Lattice gas on the Cairo pentagonal lattice, with V₁, V₂, V₄, W, ε_A and ε_B

The infinite Cairo pentagonal lattice has sites (0,0), (4,4) of type A and (1,−3), (−3,−1), (3,1), (−1,3) of type B, repeated with periods (8,0) and (0,8), with metric R² = x² + y². Each site has an occupation n = 0 or 1, and H = Σ V nᵢnⱼ + Σ W nᵢnⱼnₖ, counting each pair once, with couplings labelled by symmetry class. A particle also costs ε_A on type A and ε_B on type B. W acts on every image of the triangle (5,−1), (0,0), (3,1) (4/3 per site).

class | R² | example | pairs per site
1 | 8 | (5,−1) to (3,1), B–B | 1/3
2 | 10 | (0,0) to (3,1), A–B | 4/3
4 | 26 | (0,0) to (1,5), A–B | 4/3

Bound the least energy per site E₀ at each density θ from 0 to 1, for (V₁, V₂, V₄, W, ε_A, ε_B) = (6, −1, −1, −1, 0, 5), (8, 1, 5, −2, 0, 4), (10, 7, −2, 1, 0, 5), (10, 9, −8, −1, 1, 0) and (5, 1, −2, 1, 0, 0).

With spatial averages θ = ⟨n⟩, P = ⟨nᵢnⱼ⟩ and T = ⟨nᵢnⱼnₖ⟩, the energy per site is E = (1/3)V₁P₁ + (4/3)V₂P₂ + (4/3)V₄P₄ + (4/3)WT + (1/3)ε_A θ_A + (2/3)ε_B θ_B. An inequality that holds in every state of a small cluster can be averaged over all the cluster's symmetry images. That makes it a linear constraint on these moments in any configuration, periodic or not. Below, a, b, c, … are the values on a cluster's sites, in order, and brackets give the classes of their pairs. Coexisting domains of two structures attain the chord between their points (θ, E). Kanamori's method proves a chord to be E₀ by writing E minus the chord as a sum of nonnegative terms. Overall θ = (θ_A + 2θ_B)/3.

For (6, −1, −1, −1, 0, 5), E = (10/3)θ_B + 2P₁ − (4/3)P₂ − (4/3)P₄ − (4/3)T. A search of periodic cells suggests these structures, with moments (θ_A, θ_B, P₁, P₂, P₄, T):
I: the empty lattice; (0, 0, 0, 0, 0, 0); θ = 0, E = 0
II: particles on type A and vacancies on type B; (1, 0, 0, 0, 0, 0); θ = 1/3, E = 0
III: vacancies only where y ≡ 1 mod 4 (6-site cell); (1, 1/2, 0, 1/2, 1/2, 0); θ = 2/3, E = 1/3
IV: the full lattice; (1, 1, 1, 1, 1, 1); θ = 1, E = 4/3

On the pair a (0,0), b (3,1) [types AB; in class 2], L₁ = ⟨b(1−a)⟩ = θ_B − P₂ ≥ 0.
On (0,0), (1,5) [types AB; in class 4], L₂ = ⟨b(1−a)⟩ = θ_B − P₄ ≥ 0.
On the triangle a (5,−1), b (0,0), c (3,1) [types BAB; ac in class 1; abc in T], L₃ = ⟨ac(1−b)⟩ = P₁ − T ≥ 0.
Chord I–II is exact, as E = (4/3)L₁ + (4/3)L₂ + (4/3)L₃ + (2/3)θ_B + (2/3)P₁ ≥ 0.
Chord II–III is exact, as E − (θ − 1/3) = (4/3)L₁ + (4/3)L₂ + (4/3)L₃ + (1/3)(1 − θ_A) + (2/3)P₁ ≥ 0.
On (5,−1), (3,1) [types BB; in class 1], L₄ = ⟨(1−a)(1−b)⟩ = 1 − 2θ_B + P₁ ≥ 0.
Chord III–IV is exact, as E − (3θ − 5/3) = (4/3)L₁ + (4/3)L₂ + (4/3)L₃ + (2/3)L₄ + (1 − θ_A) ≥ 0.

So at chemical potential μ the ground state has θ = 1/3 for 0 < μ < 1 and θ = 2/3 for 1 < μ < 3. A linear program at fixed θ also bounds E₀, starting from the range that the one-site moments leave each term alone (Fréchet's inequalities). The table gives its bound at the θ of II and III as larger clusters are admitted, and the worst gap there, relative to the 97/81 by which III beats a random arrangement with the same θ, which has E = 124/81.

θ | 1/3 | 2/3 | gap
each term alone (Fréchet) | −2/9 | −1/3 | 56%
plus L on ≤ 3 sites | 0 | 1/3 | 0

For (8, 1, 5, −2, 0, 4), E = (8/3)θ_B + (8/3)P₁ + (4/3)P₂ + (20/3)P₄ − (8/3)T. The candidates are:
I: θ = 0, E = 0
II: θ = 1/3, E = 0
V: vacancies only at (1,−3), (−3,−1), (0,0), (3,1), (−1,3), with periods (8,8), (8,−8) (12-site cell); (3/4, 1/2, 0, 1/2, 1/4, 0); θ = 7/12, E = 11/3
VI: vacancies only where x − y ≡ 0, 2, 14 mod 16 (12-site cell); (1/2, 3/4, 1/2, 1/2, 1/4, 1/4); θ = 2/3, E = 5
IV: θ = 1, E = 32/3

Chord I–II is exact, as E = (8/3)L₃ + (8/3)θ_B + (4/3)P₂ + (20/3)P₄ ≥ 0.
On the sites of L₂, L₅ = ⟨(1−a)(1−b)⟩ = 1 − θ_A − θ_B + P₄ ≥ 0.
On (5,−1), (0,0), (3,1) [types BAB; ac in class 1; bc in 2; ab in 4; abc in T], L₆ = ⟨(1−a)(1−b)(1−c)⟩ = 1 − θ_A − 2θ_B + P₁ + P₂ + P₄ − T ≥ 0.
On a (0,0), b (−1,3), c (4,4), d (5,−1) [types ABAB; ab in 2; bc, cd, da in 4], one of a = b, b ≠ c, c ≠ d, d ≠ a must fail. Their failure rates obey (θ_A + θ_B − 2P₂) + 3(1 − θ_A − θ_B + 2P₄) ≥ 1, or L₇ = 1 − θ_A − θ_B − P₂ + 3P₄ ≥ 0.
Chord II–V is exact, as E − ((44/3)θ − 44/9) = (4/9)L₃ + (16/9)L₅ + (20/9)L₆ + (8/9)L₇ ≥ 0.
On a (4,4), b (3,1), c (0,0), d (−1,3) [types ABAB; ab, bc, cd in 2; da in 4], one of a = b, b = c, c = d, d ≠ a must fail. Their failure rates obey 3(θ_A + θ_B − 2P₂) + (1 − θ_A − θ_B + 2P₄) ≥ 1, or L₈ = θ_A + θ_B − 3P₂ + P₄ ≥ 0.
Chord V–VI is exact, as E − (16θ − 17/3) = (8/3)L₅ + (8/3)L₆ + (1/3)L₇ + (1/3)L₈ ≥ 0.
On the sites of L₁, L₉ = ⟨a(1−b)⟩ = θ_A − P₂ ≥ 0.
Chord VI–IV is exact, as E − (17θ − 19/3) = (11/3)L₅ + (8/3)L₆ + (1/3)L₈ + (1/3)L₉ ≥ 0.
So θ = 1/3 for 0 < μ < 44/3, θ = 7/12 for 44/3 < μ < 16 and θ = 2/3 for 16 < μ < 17.

For (10, 7, −2, 1, 0, 5), E = (10/3)θ_B + (10/3)P₁ + (28/3)P₂ − (8/3)P₄ + (4/3)T. The candidates are:
I: θ = 0, E = 0
II: θ = 1/3, E = 0
VII: vacancies only at (5,−1), (0,0), (−5,1), (7,3), (1,5), with periods (8,8), (8,−8) (12-site cell); (3/4, 1/2, 0, 1/4, 1/2, 0); θ = 7/12, E = 8/3
III: θ = 2/3, E = 5
IV: θ = 1, E = 44/3

Chord I–II is exact, as E = (8/3)L₂ + (2/3)θ_B + (10/3)P₁ + (28/3)P₂ + (4/3)T ≥ 0.
On a (4,4), b (−1,3), c (0,0), d (3,1) [types ABAB; bc, cd, da in 2; ab in 4], one of a = b, b ≠ c, c ≠ d, d ≠ a must fail. Their failure rates obey (θ_A + θ_B − 2P₄) + 3(1 − θ_A − θ_B + 2P₂) ≥ 1, or L₁₀ = 1 − θ_A − θ_B + 3P₂ − P₄ ≥ 0.
Chord II–VII is exact, as E − ((32/3)θ − 32/9) = (4/9)L₂ + (2/3)L₆ + (26/9)L₁₀ + (8/3)P₁ + 2T ≥ 0.
On the sites of L₁, L₁₁ = ⟨(1−a)(1−b)⟩ = 1 − θ_A − θ_B + P₂ ≥ 0.
On (5,−1), (0,0), (3,1) [types BAB; bc in 2; ab in 4; abc in T], L₁₂ = ⟨b(1−a)(1−c)⟩ = θ_A − P₂ − P₄ + T ≥ 0.
Chord VII–III is exact, as E − (28θ − 41/3) = (4/3)L₂ + 3L₄ + (32/3)L₁₁ + (4/3)L₁₂ + (1/3)P₁ ≥ 0.
Chord III–IV is exact, as E − (29θ − 43/3) = (4/3)L₂ + (10/3)L₄ + (32/3)L₁₁ + (4/3)L₁₂ + (1/3)(1 − θ_A) ≥ 0.
So θ = 1/3 for 0 < μ < 32/3, θ = 7/12 for 32/3 < μ < 28 and θ = 2/3 for 28 < μ < 29.

For (10, 9, −8, −1, 1, 0), E = (1/3)θ_A + (10/3)P₁ + 12P₂ − (32/3)P₄ − (4/3)T. The candidates are:
I: θ = 0, E = 0
VIII: particles only where x + y ≡ 0, 6, 10 mod 16 (12-site cell); (1/2, 1/4, 0, 0, 1/4, 0); θ = 1/3, E = −5/2
IX: particles only at (5,−1), (0,0), (−5,1), (7,3), (1,5), with periods (8,8), (8,−8) (12-site cell); (1/4, 1/2, 0, 0, 1/4, 0); θ = 5/12, E = −31/12
VII: θ = 7/12, E = −25/12
IV: θ = 1, E = 11/3

On a (0,0), b (5,−1), c (4,4), d (−1,3) [types ABAB; da in 2; ab, bc, cd in 4], one of a = b, b = c, c = d, d ≠ a must fail. Their failure rates obey 3(θ_A + θ_B − 2P₄) + (1 − θ_A − θ_B + 2P₂) ≥ 1, or L₁₃ = θ_A + θ_B + P₂ − 3P₄ ≥ 0.
Chord I–VIII is exact, as E + (15/2)θ = (13/6)L₂ + (4/3)L₃ + (17/6)L₁₃ + 2P₁ + (55/6)P₂ ≥ 0.
Chord VIII–IX is exact, as E − (−θ − 13/6) = (4/3)L₃ + (13/6)L₁₀ + (17/6)L₁₃ + 2P₁ + (8/3)P₂ ≥ 0.
Chord IX–VII is exact, as E − (3θ − 23/6) = (4/3)L₃ + (2/3)L₄ + (19/6)L₁₀ + (5/2)L₁₃ + (4/3)P₁ ≥ 0.
Chord VII–IV is exact, as E − ((69/5)θ − 152/15) = (2/5)L₃ + 2L₄ + (14/15)L₆ + (36/5)L₁₁ + (58/15)L₁₃ ≥ 0.
So θ = 1/3 for −15/2 < μ < −1, θ = 5/12 for −1 < μ < 3 and θ = 7/12 for 3 < μ < 69/5. At θ = 7/12 the linear program's bound, with Fréchet's inequalities always kept, drops from −25/12 to −91/36 without L₁₃. No other single L matters there.

For (5, 1, −2, 1, 0, 0), E = (5/3)P₁ + (4/3)P₂ − (8/3)P₄ + (4/3)T. The candidates are:
I: θ = 0, E = 0
VIII: θ = 1/3, E = −2/3
VII: θ = 7/12, E = −1
III: θ = 2/3, E = −2/3
IV: θ = 1, E = 5/3

Chord I–VIII is exact, as E + 2θ = (2/3)L₂ + (2/3)L₁₃ + (5/3)P₁ + (2/3)P₂ + (4/3)T ≥ 0.
Chord VIII–VII is exact, as E − (−(4/3)θ − 2/9) = (4/9)L₂ + (2/9)L₁₀ + (2/3)L₁₃ + (5/3)P₁ + (4/3)T ≥ 0.
Chord VII–III is exact, as E − (4θ − 10/3) = (7/3)L₂ + (5/3)L₄ + (5/3)L₁₁ + (1/3)L₁₂ + T ≥ 0.
Chord III–IV is exact, as E − (7θ − 16/3) = (4/3)L₂ + (5/3)L₄ + (8/3)L₁₁ + (4/3)L₁₂ + (1 − θ_A) ≥ 0.
So θ = 1/3 for −2 < μ < −4/3, θ = 7/12 for −4/3 < μ < 4 and θ = 2/3 for 4 < μ < 7.

The searches whose results were kept took 0.5 s.